Weighted clusters for the spin-1 bilinear-biquadratic model on the body-centred tetragonal lattice, J = (1, 0.4), b = 0.2

Spins 1 sit on the infinite body-centred tetragonal lattice (square layers, each over the squares' centres of the last). Its 3D cell has one site (A), and A(0,0,1) is A shifted by (0,0,1) cells. Each cell's six bonds form two symmetry classes:
class 1, J₁ = 1: A–A(0,0,1), A–A(1,−1,0) (in a layer, making sheets)
class 2, J₂ = 0.4: A–A(1,0,0), A–A(0,1,0), A–A(1,0,1), A–A(0,1,1) (between layers, making a connected net)
H = Σ J [Sᵢ·Sⱼ + b (Sᵢ·Sⱼ)²] counts each bond once, with b = 0.2 and ħ = 1. Bound the ground-state energy per site, e.

Bounds are rounded outwards (lower ones down, upper ones up). Gaps and percentages come from the printed numbers.

Let c₁, c₂ be the means of ⟨S·S⟩ over each class and q₁, q₂ those of ⟨(S·S)²⟩ over each class. Then e = 2c₁ + 1.6 c₂ + 0.4 q₁ + 0.32 q₂. One bond has S·S = −2, −1, 1 at total spin 0, 1, 2, with levels −1.2, −0.8, 1.2 in class 1; −0.48, −0.32, 0.48 in class 2. Term by term, e ≥ −2 × 1.2 − 4 × 0.48 = −4.3200.

Any state bounds e from above. These repeat a unit along the given cell vectors, perhaps with commuting or disjoint gates on top, so that interval arithmetic can evaluate them on the infinite lattice.
optimized unit | repeated by | e ≤
four unentangled spins | (1,−1,1) (1,−1,−1) (0,2,1) | −0.8030
one 10-site cluster | (2,−1,−1) (1,0,2) (0,2,0) | −0.8950
one 10-site cluster joined by three 3-site gates | (2,−1,−1) (1,0,2) (0,2,0) | −0.9771

For Anderson's cluster bound, spread one cell's total couplings, 2 for c₁, 1.6 for c₂, 0.4 for q₁ and 0.32 for q₂, over the matching terms in a cluster, to make an operator W. Averaged over its symmetry copies, ⟨W⟩ = e in the ground state, so e ≥ λ for its lowest eigenvalue λ. The weights can be tuned, and other terms added with weights that cancel over equivalent places, since neither changes that average. These are six of 42 clusters tried with tuned weights, each the best trade-off of bound and simplicity in its size range, except IV, picked as a weaker contrast:
I, a tetrahedron: A, A(1,0,0), A(0,1,0), A(0,0,−1)
II, a class-2 bond with three of its 18 neighbours: A, A(1,0,0), A(0,0,−1), A(0,1,0), A(1,−1,0)
III, a triangle with three of its 22 neighbours: A, A(1,0,0), A(0,1,0), A(0,0,−1), A(1,−1,0), A(−1,1,0)
IV, a class-1 square with two of its 26 neighbours: A, A(0,0,1), A(1,−1,1), A(1,−1,0), A(0,−1,0), A(1,0,1)
V, a triangle with five of its 22 neighbours: A, A(1,0,0), A(0,1,0), A(0,0,−1), A(1,0,1), A(0,1,1), A(1,−1,0), A(−1,1,0)
VI, a triangle with seven of its 22 neighbours: A, A(1,0,0), A(0,1,0), A(0,0,−1), A(1,1,1), A(1,0,1), A(0,1,1), A(0,0,1), A(1,−1,0), A(−1,1,0)

The table has certified lower bounds on e, with the number of free weights in brackets. The gap is from a row's best bound to the best trial state's energy, relative to 1.9371, that state's depth below the infinite-temperature energy 0.96.
cluster | sites | bonds by class | equal weights | tuned weights | added pair terms | added four-site terms | gap | seconds
I | 4 | 2+4 | −1.9934 | none free | none free | none free | 52% | <0.1
II | 5 | 3+5 | −1.9749 | −1.6308 (12) | none free | −1.6289 (14) | 34% | 0.1
III | 6 | 4+6 | −1.8905 | −1.4487 (8) | none free | −1.4483 (9) | 24% | 0.2
IV | 6 | 4+8 | −1.7923 | none free | none free | none free | 42% | 0.1
V | 8 | 7+10 | −1.4976 | −1.3646 (16) | −1.3537 (22) | −1.3433 (84) | 19% | 26
VI | 10 | 8+16 | −1.4856 | −1.2542 (6) | −1.2448 (8) | not run | 14% | 12
On VI, tuned weights close 46% of the gap from −1.4856 and added pair terms 1.8%. The 5 sites of II beat the 6 of IV by 0.1634.

Number the sites of VI from 1 to 10. Each row's terms share its weight evenly.
for | terms | equal weight | mean in a ground state of that W | tuned weight
c₁ | 1–4, 1–8, 1–9, 1–10 | 1 | −1.230 | 1.835
c₁ | 2–3, 2–6, 3–7, 6–7 | 1 | −1.229 | 0.165
c₂ | 1–2, 1–3, 1–6, 1–7 | 0.4 | 0.168 | 1.034
c₂ | 2–4, 2–9, 3–4, 3–10, 6–8, 6–9, 7–8, 7–10 | 0.8 | −0.279 | 0.566
c₂ | 2–5, 3–5, 5–6, 5–7 | 0.4 | −0.405 | 0
q₁ | 1–4, 1–8, 1–9, 1–10 | 0.2 | 2.193 | 0.344
q₁ | 2–3, 2–6, 3–7, 6–7 | 0.2 | 2.217 | 0.056
q₂ | 1–2, 1–3, 1–6, 1–7 | 0.08 | 1.195 | 0.493
q₂ | 2–4, 2–9, 3–4, 3–10, 6–8, 6–9, 7–8, 7–10 | 0.16 | 1.362 | −0.174
q₂ | 2–5, 3–5, 5–6, 5–7 | 0.08 | 1.191 | 0.001
Equal weights let c₂ be −0.405 on 2–5 but 0.168 on the equivalent 1–2. Tuning gives these two terms the weights 0 and 0.26, and both means become −0.068 in a mixture of the tuned W's lowest states. For total Sᶻ = 0, 1, 2, 3, 4, W's lowest levels are −1.2542, −1.2542, −1.2542, −1.2541, −1.2541, and no other sector goes below the least of them. With these rounded weights, interval Cholesky factorization proves W ≥ −1.2543, so e ≥ −1.2543. The table's −1.2542 comes from a separate certificate, with the weights tuned to seven decimals.

That optimum still tells apart operators that the lattice makes equivalent. Added terms equalize the set below, the best of up to four tried, using one of the two further free weights.
added terms | mean beforehand | weight
S·S on 2–7, 3–6 | 0.831 | −0.25
S·S on 4–9, 4–10, 8–9, 8–10 | 0.976 | 0.25
The ten earlier weights are now 1.75, 0.25, 1, 0.6, 0, 0.28, 0.12, 0.38, −0.06, 0. With this rounding, W ≥ −1.2453, so e ≥ −1.2453, a gain of 0.009. The table's −1.2448 comes from a separate certificate, with all eight free weights tuned to seven decimals.

The best lower bound is the table's entry for VI with added pair terms, whose certificate isn't printed. So −1.2448 ≤ e ≤ −0.9771, which is 0.1741 to 0.4418 below the unentangled state's −0.8030.
uncertified mean | optimum of cluster VI | best trial state | difference × coefficient in e
c₁ | −1.1954 | −1.1353 | 0.1202
c₂ | −0.0629 | −0.0005 | 0.0998
q₁ | 2.1599 | 2.1102 | −0.0199
q₂ | 1.1960 | 1.4068 | 0.0675
The last column adds up to 0.2676, which differs from cluster VI's gap of 0.2677 owing to rounding.

Retuning cluster V, without added terms, at other values of b gives these bounds, beside its uncertified means:
b | e ≥ | c₁ | c₂ | q₁ | q₂
−0.4 | −5.5989 | −1.27 | −0.05 | 2.49 | 1.55
−0.2 | −4.1265 | −1.30 | −0.05 | 2.44 | 1.48
0 | −2.7053 | −1.31 | −0.05 | 2.37 | 1.37
0.4 | −0.1337 | −1.16 | −0.10 | 1.99 | 1.18
0.6 | 0.9303 | −0.81 | −0.19 | 1.38 | 1.26
1 | 2.7184 | −0.59 | −0.23 | 1.14 | 1.26
Used as a trial state at another b, the original ground state has energy e + (2q₁ + 1.6 q₂)(b − 0.2), which can't be below that row's bound. Since e ≤ −0.9771, b = 0.6 gives 2q₁ + 1.6 q₂ ≥ (0.9303 + 0.9771)/0.4 ≥ 4.768 and b = −0.4 gives 2q₁ + 1.6 q₂ ≤ (−5.5989 + 0.9771)/(−0.6) ≤ 7.703.